Testing a 2-RDM bound against second-order perturbation theory: two N–H σ bonds and two lone pairs of fluoramine with its N–H3 and N–H4 bonds stretched to 1.65 Å

Fluoramine (FH₂N, SMILES NF), with its N–H3 and N–H4 bonds stretched from 1.02 to 1.65 Å. We keep 8 electrons in 6 localized RHF/cc-pVDZ orbitals, and freeze the other 10. Filled in the mean field: 1 = sp(N), 2 = p(F), 3 = σ(N–H3), 4 = σ(N–H4). Empty: 5 = σ*(N–H3), 6 = σ*(N–H4).

H = Σ h_pq E_pq + ½ Σ (pq|rs)(E_pq E_rs − δ_qr E_ps), where E_pq = a_p†a_q + b_p†b_q, and a and b annihilate up and down electrons. Our bounds are for this finite model, defined by these rounded integrals, with h_pq = h_qp, (pq|rs) = (qp|rs) = (rs|pq) and all others zero. Repulsion integrals under 10 were replaced by their mean field. All energies are in millihartree.
h11 = −4022, h22 = −3334, h33 = −3322, h44 = −3322, h55 = −2921, h66 = −2921, h13 = −191, h14 = −191, h15 = −46, h16 = −46, h23 = 83, h24 = −83, h25 = −11, h26 = 11, h34 = −101, h35 = −704, h36 = 1, h45 = 1, h46 = −704, h56 = 23
(11|11) = 796, (11|22) = 317, (11|33) = 472, (11|44) = 472, (11|55) = 463, (11|66) = 463, (22|22) = 894, (22|33) = 288, (22|44) = 288, (22|55) = 285, (22|66) = 285, (33|33) = 557, (33|44) = 382, (33|55) = 533, (33|66) = 362, (44|44) = 557, (44|55) = 362, (44|66) = 533, (55|55) = 552, (55|66) = 347, (66|66) = 552
(13|13) = 43, (14|14) = 43, (15|15) = 47, (16|16) = 47, (34|34) = 19, (35|35) = 182, (36|36) = 15, (45|45) = 15, (46|46) = 182, (56|56) = 14
(11|13) = −13, (11|14) = −13, (11|15) = −25, (11|16) = −25, (11|23) = −13, (11|24) = 13, (11|25) = −11, (11|26) = 11, (11|35) = 179, (11|36) = −18, (11|45) = −18, (11|46) = 179, (11|56) = −38, (22|25) = 57, (22|26) = −57, (22|35) = 61, (22|46) = 61, (33|13) = 46, (33|15) = 41, (33|25) = −19, (33|34) = 21, (33|35) = 45, (33|45) = 19, (33|46) = 118, (44|14) = 46, (44|16) = 41, (44|26) = 19, (44|34) = 21, (44|35) = 118, (44|36) = 19, (44|46) = 45, (55|13) = 30, (55|15) = 31, (55|25) = −21, (55|34) = 11, (55|45) = 16, (55|46) = 115, (66|14) = 30, (66|16) = 31, (66|26) = 21, (66|34) = 11, (66|35) = 115, (66|36) = 16
(13|15) = 44, (13|16) = −13, (13|35) = 10, (14|15) = −13, (14|16) = 44, (14|46) = 10, (15|16) = −17, (23|35) = −14, (24|46) = 14, (34|35) = 16, (34|36) = 14, (34|45) = 14, (34|46) = 16, (34|56) = 11, (35|46) = 67, (35|56) = −12, (36|45) = 11, (36|56) = 12, (45|56) = 12, (46|56) = −12

To see why a bound on the energy E of the lowest singlet is loose, we weaken the correlation. Let F = Σ ε_p n_p, where ε is the diagonal of the Fock matrix, and replace H by F + λ(H − F). Does the bound get the energy right to second order in λ, and which conditions make it do so? The variational 2-RDM (two-electron reduced density matrix) lower bound, or bootstrap, is a semidefinite program. Its unknowns are the one- and two-body moments (expectation values), and it minimizes ⟨H⟩ under conditions that the true state meets. The moments that it finds, the minimizer, need not be those of any state. They can be taken real, and averaged over spin rotations. We start with the sum rules ⟨N⟩ = 8, ⟨E_pq N⟩ = 8⟨E_pq⟩ and ⟨S²⟩ = 0, and with ⟨O†O⟩ ≥ 0 for every O that removes two electrons (the P condition), adds two (Q) or moves one (G). At each step we try further conditions, shortlist them by their results, and from that list keep the cheapest that gains at least two thirds as much as the best, as λ → 0 when we aim at weak coupling and otherwise at λ = 1.

For orbital 1, say, α1 = a1†a1, β1 = b1†b1, α1′ = 1 − α1, n1 = E11, m1 = 2 − n1, S1 is its spin, and d1 projects on double occupation. A configuration lists the number of electrons in each orbital. The upper bound comes from a trial state, here the lowest singlet eigenvector, at −16641.161. Its main configurations, with their weights rounded down, are 222200 84.0%, 220220 6.1%, 222002 6.1%, 221111 0.90%, 220022 0.54%, 121220 0.44%. Numbers are computed in floating point unless they are called proved. Proved bounds are rounded outwards. Unproved energies and gains can be off by 1 in their last digit, as we round them so that they add up. Working uses the printed numbers, an expectation value given without working uses the unrounded moments, and a 0 may be a small number rounded.

The ε_p = h_pp + Σ_i [2(pp|ii) − (pi|pi)], summed over filled i, are −790, −654, −543, −543, 121 and 121. The mean-field determinant has ⟨H⟩ = −16530.
Second-order perturbation theory lowers the energy by λ² times the sum over excitations of a squared matrix element divided by the rise in F. That is 182²/1328 ≈ 24.94 for 33→55, 182²/1328 ≈ 24.94 for 44→66, 4(67² − 67·11 + 11²)/1328 ≈ 11.67 for 34→56, 47²/1822 ≈ 1.21 for 11→55, 47²/1822 ≈ 1.21 for 11→66, 2·17²/1822 ≈ 0.32 for 11→56, 15²/1328 ≈ 0.17 for 33→66, 15²/1328 ≈ 0.17 for 44→55 and 0.01 for the rest, which add up to 64.64.

At λ = 1, ½ and ¼, the lowest singlet's energy less the determinant's, divided by λ², is −111.161, −79.050 and −70.798. The gaps that P, Q and G leave, divided by λ², are 4.693, 2.164 and 1.426. Their limit as λ → 0 comes from another semidefinite program, for the first- and second-order changes in the moments, and is 1.068. It isn't zero, so P, Q and G get even the second-order energy wrong.

Step 1. We aim at weak coupling, and look at λ = ¼, with the lowest eigenvector there as the trial state. We show a few of the moments, rounded, in units of 10⁻⁵. We mostly pick ones that differ a lot from the trial state's, or that a test below depends on.
moment | meaning | trial state | minimizer
m3m4 | holes in σ(N–H3) times holes in σ(N–H4) | 56 | 131
m3n6 | holes in σ(N–H3) times electrons in σ*(N–H4) | 59 | 135
m4n5 | holes in σ(N–H4) times electrons in σ*(N–H3) | 59 | 135
n5n6 | electrons in σ*(N–H3) times electrons in σ*(N–H4) | 57 | 139
E53² | a pair from σ(N–H3) to σ*(N–H3) | −7683 | −7845
E64² | a pair from σ(N–H4) to σ*(N–H4) | −7683 | −7845
E34E65 | electrons from σ(N–H4) to σ(N–H3) and from σ*(N–H3) to σ*(N–H4) | −238 | −285
Against the trial state, the minimizer changes the terms of H that move no electrons by +0.103. Among the others, it saves most on moving a pair from σ(N–H3) to σ*(N–H3) (−0.073), then a pair from σ(N–H4) to σ*(N–H4) (−0.073).
With K = n5 + n6 electrons excited, ⟨K(K − 1)⟩/⟨K⟩ would be 1 for double excitations alone. It is 1.00 in the trial state and 1.24 in the minimizer, whose excitations come in larger bunches.

To leading order, a double excitation's probability is the square of its amplitude, the moment that moves two electrons from given filled to given empty spin orbitals. So the sum of those squares, divided by half the number of excited electrons, should be at most 1 to that order. It is 0.998 in the trial state and 1.023 in the minimizer, which gets more amplitude than it pays for in excited electrons.

To find the numbered tests, we scan thousands of simple inequalities at the minimizer, and pick a few that it breaks, favouring short ones with a large estimated gain.

Erdahl's T2 condition is ⟨O†O + OO†⟩ ≥ 0 for any sum O of products of a creator followed by two annihilators. The three-body terms cancel.
(1) This tests the amplitude for moving two electrons from σ(N–H4) and σ*(N–H3) to σ(N–H3) and σ*(N–H4) with the T2 operators u = E43a5, v = E65a5 and w = E34a5, writing (u,v) for ⟨u†v + vu†⟩.
(u,u) = ⟨m3 − ½ m3m4 − ½ m3n5 + ½ m4n5 − 2 S3·S4⟩ = 361 − ½(131) − ½(674) + ½(135) − 2(−10) = 46
(v,v) = ⟨½ n6 + d5 − ½ n5n6⟩ = ½(371) + 161 − ½(139) = 277
(w,w) = ⟨m4 − ½ m3m4 + ½ m3n5 − ½ m4n5 − 2 S3·S4⟩ = 361 − ½(131) + ½(674) − ½(135) − 2(−10) = 585
(u,v) = ⟨½ E34E65⟩ = ½(−285) = −142.5
(u,w) = ⟨E43²⟩ = 77
(v,w) = ⟨½ E43E65⟩ = ½(−47) = −23.5
For O = 8u + 4v − w, (O,O) = 64(46) + 16(277) + 585 + 64(−142.5) − 16(77) − 8(−23.5) = −2203, which is impossible. The trial state gives 587.

T1 is like T2, but for products of three annihilators. T2′ extends T2 by letting each of its two squares add its own single annihilators, on any of the same orbitals, to O. Braces limit O to some orbitals. Three sets in braces give the orbitals for each of O's three factors. Doublet or quartet limits O to that spin. We can ask that a few orbitals have a positive reduced density matrix, with only the electron numbers and spins that the other orbitals can complete. Its higher moments are new unknowns, shared with any other condition on those orbitals.
A condition's cost is its number of Lagrange multipliers: one for an equation or inequality, and r(r + 1)/2 for each spin block with r rows, which makes 2034 for P, Q and G.
Several candidates are chosen in advance, with each factor on all the filled or all the empty orbitals. They include two blocks of T2′ that we already expect, together, to get the second order right. To search for good orbitals for another condition, we estimate the gains of many choices at the λ that we look at, solve with up to three of the most promising, and list the best at that λ. Other candidates may just take the orbitals of a numbered test. In all we solve with 17 conditions, and list 12.
condition | cost | gap/λ² at 1 | at ½ | at ¼ | as λ → 0
T2 on {1,2,3,4}†{5,6}{5,6} | 146 | 4.693 | 2.164 | 1.426 | 1.068
T2 on {3,4}†{3,4}{3,5,6} | 308 | 3.650 | 0.794 | 0.218 | 0.008
T2′ on {3,4}†{3,4}{5,6} | 336 | 3.701 | 0.794 | 0.216 | 0.008
T2′ on {1,2,3,4}†{5,6}{5,6} | 416 | 3.723 | 1.084 | 0.416 | 0.000
density matrix of {3,4,5,6} | 507 | 1.372 | 0.168 | 0.024 | 0.000
T1 on {1,2,3,4}{1,2,3,4}{5,6} | 606 | 3.705 | 1.232 | 0.634 | 0.538
doublet T1 on {3,4,6}{1,3,5,6}{1,4,5,6} | 741 | 2.186 | 0.521 | 0.184 | 0.139
T1 on {1,3,4,5,6} | 875 | 2.077 | 0.433 | 0.105 | 0.032
T2′ on {5,6}†{1,2,3,4}{1,2,3,4} | 1068 | 4.208 | 1.211 | 0.449 | 0.000
T2′ on {1,2,3,4}†{5,6}{5,6} plus T2′ on {5,6}†{1,2,3,4}{1,2,3,4} | 1484 | 3.490 | 1.039 | 0.400 | 0.000
doublet T1 | 2485 | 1.331 | 0.332 | 0.074 | 0.011
T2 on {1,2,3,4}†{1,2,3,4}{5,6} | 2608 | 3.397 | 0.721 | 0.196 | 0.001
The cheapest that gets the second order right, to these digits, is T2′ on {1,2,3,4}†{5,6}{5,6}. We keep T2 on {3,4}†{3,4}{3,5,6}.

Step 2. We aim at full strength, and look at λ = 1. The unit is now 10⁻⁴.
moment | meaning | trial state | minimizer
d6 | σ*(N–H4) doubly occupied | 743 | 780
m4n5 | holes in σ(N–H4) times electrons in σ*(N–H3) | 371 | 544
n5n6 | electrons in σ*(N–H3) times electrons in σ*(N–H4) | 373 | 544
E53E64 | electrons from σ(N–H3) to σ*(N–H3) and from σ(N–H4) to σ*(N–H4) | −1144 | −1636
E63E56 | electrons from σ(N–H3) to σ*(N–H4) and from σ*(N–H4) to σ*(N–H3) | 48 | 1
Against the trial state, the minimizer changes the terms of H that move no electrons by +9.01. Among the others, it saves most on moving two electrons from σ(N–H3) and σ(N–H4) to σ*(N–H3) and σ*(N–H4) (−6.41).

(2) This tests the amplitude for moving two electrons from σ(N–H4) and σ*(N–H3) to σ(N–H3) and σ*(N–H4) with the T2 operators u = b6†a3a6, v = b6†a5a6 and w = b6†a4a5.
(u,u) = ⟨α3α6β6′ + α3′α6′β6⟩ = ⟨½ n6 − d6 + ⅔ S3·S6⟩ = 88
(v,v) = ⟨α5α6β6′ + α5′α6′β6⟩ = ⟨½ n6 − d6 + ⅔ S5·S6⟩ = 27
(w,w) = ⟨α4α5β6′ + α4′α5′β6⟩ = ⟨½ n5 − ¼ m4n5 + ¼ m4n6 − ¼ n5n6 + ⅓ S4·S5 + ⅓ S4·S6 + ⅓ S5·S6⟩ = 1300
(u,v) = ⟨a5†a3α6 − a5†a3β6⟩ = ⟨−⅙ E53n6 − ⅓ E63E56⟩ = 5
(u,w) = ⟨a3†a6†a5a4⟩ = ⟨⅙ E34E65 − ⅙ E64E35⟩ = −332
(v,w) = ⟨−a6†a4α5 + a6†a4β6⟩ = ⟨½ E64n6 − ⅙ E64n5 + ⅙ E54E65⟩ = 105
For O = 6u − 5v + 2w, (O,O) = 36(88) + 25(27) + 4(1300) − 60(5) + 24(−332) − 20(105) = −1325, which is impossible. The trial state gives 1421.

We solve with 10 conditions, and list 7.
condition | cost | gap/λ² at 1 | at ½ | at ¼ | as λ → 0
(2) with any coefficients | 6 | 3.568 | 0.776 | 0.217 | 0.008
T2′ on {1,2,3,4}†{5,6}{5,6} | 416 | 3.137 | 0.686 | 0.192 | 0.000
density matrix of {3,4,5,6} | 507 | 1.372 | 0.168 | 0.024 | 0.000
T2′ on {3,5,6} | 606 | 3.491 | 0.759 | 0.199 | 0.008
T2′ on {5,6}†{1,2,3,4}{1,2,3,4} | 1068 | 3.477 | 0.710 | 0.190 | 0.000
T2′ on {3,4,5,6}†{3,4,6}{4,5,6} | 2380 | 2.303 | 0.417 | 0.073 | 0.000
T2 on {1,2,3,4}†{1,2,3,4}{5,6} | 2608 | 3.348 | 0.637 | 0.158 | 0.001
The cheapest that gets the second order right, to these digits, is T2′ on {1,2,3,4}†{5,6}{5,6}. We keep the density matrix of {3,4,5,6}.

Step 3. We aim at full strength, and look at λ = 1.
moment | meaning | trial state | minimizer
m1 | holes in sp(N) | 183 | 211
S3·S5 | spin correlation of σ(N–H3) and σ*(N–H3) | −18 | −28
S4·S6 | spin correlation of σ(N–H4) and σ*(N–H4) | −18 | −28
E51² | a pair from sp(N) to σ*(N–H3) | −606 | −734
E63E54 | electrons from σ(N–H3) to σ*(N–H4) and from σ(N–H4) to σ*(N–H3) | −753 | −580
Against the trial state, the minimizer changes the terms of H that move no electrons by +3.12. Among the others, it saves most on moving two electrons from σ(N–H3) and σ(N–H4) to σ*(N–H3) and σ*(N–H4) (−1.88), then a pair from sp(N) to σ*(N–H3) (−0.60), then a pair from sp(N) to σ*(N–H4) (−0.60).

We solve with 7 conditions, and list 6.
condition | cost | gap/λ² at 1 | at ½ | at ¼ | as λ → 0
T2 on {5,6}†{1,2,3,4}{5,6} | 664 | 1.368 | 0.168 | 0.024 | 0.000
density matrices of {1,3,4,5} and {1,3,4,6} | 1014 | 0.576 | 0.046 | 0.007 | 0.000
T2′ on {5,6}†{1,2,3,4}{1,2,3,4} | 1068 | 1.372 | 0.168 | 0.024 | 0.000
T2 on {1,2,3,4}†{1,2,3,4}{5,6} | 2608 | 1.364 | 0.137 | 0.022 | 0.000
all of T1 | 2695 | 0.756 | 0.099 | 0.018 | 0.000
T2′ on {1,3,4}†{3,4,5,6}{1,3,4,5,6} | 3868 | 1.044 | 0.103 | 0.016 | 0.000
We keep the density matrices of {1,3,4,5} and {1,3,4,6}.

Step 4. We aim at full strength, and look at λ = 1.
moment | meaning | trial state | minimizer
m2 | holes in p(F) | 14 | 24
n5 | electrons in σ*(N–H3) | 1628 | 1650
S5·S6 | spin correlation of σ*(N–H3) and σ*(N–H4) | −74 | −82
E53 | an electron from σ(N–H3) to σ*(N–H3) | −257 | −251
E53E64 | electrons from σ(N–H3) to σ*(N–H3) and from σ(N–H4) to σ*(N–H4) | −1144 | −1214
Against the trial state, the minimizer changes the terms of H that move no electrons by +1.87. Among the others, it saves most on moving two electrons from σ(N–H3) and σ(N–H4) to σ*(N–H3) and σ*(N–H4) (−0.84), then an electron from σ(N–H3) to σ*(N–H3) (−0.30), then an electron from σ(N–H4) to σ*(N–H4) (−0.30).

We solve with 9 conditions, and list 6.
condition | cost | gap/λ² at 1 | at ½ | at ¼ | as λ → 0
T1 on {1,2,3,4}{5,6}{5,6} | 146 | 0.576 | 0.046 | 0.007 | 0.000
T2′ on {1,2,3,4}†{5,6}{5,6} | 416 | 0.571 | 0.045 | 0.007 | 0.000
T1 on {1,2,3,4}{1,2,3,4}{5,6} | 606 | 0.576 | 0.046 | 0.007 | 0.000
T2′ on {1,2,3,4,6}†{4,6}{3,5,6} | 2603 | 0.522 | 0.043 | 0.007 | 0.000
all of T1 | 2695 | 0.343 | 0.039 | 0.006 | 0.000
T2′ on {1,2,3,4} | 2928 | 0.576 | 0.046 | 0.007 | 0.000
We keep all of T1.

At λ = 1 the gap is now 0.343, and the error in the second-order energy has gone from 1.068 to 0.000. Leaving out each addition in turn would lose 0.000, 0.610, 0.413 and 0.233 at λ = 1. For comparison, P, Q and G would leave 1.331 with all of T1 at a cost of 2695, or 0.293 with all of T2′ at a cost of 30201.

For the conditions that we kept, the Lagrange multipliers write H as a constant plus terms with nonnegative expectation values (a sum-of-squares certificate, too long to print). Rounding them and the trial state, checking in exact arithmetic and rounding the result outwards proves −16641.505 ≤ E ≤ −16641.161.
Evaluating the certificate in the trial state shows where the remaining gap is, rounded so as to add up: 0.060 in Q, 0.090 in G, 0.081 in the density matrix of {3,4,5,6}, 0.051 in the density matrices of {1,3,4,5} and {1,3,4,6} and 0.061 in all of T1. The other conditions have under 0.001 each.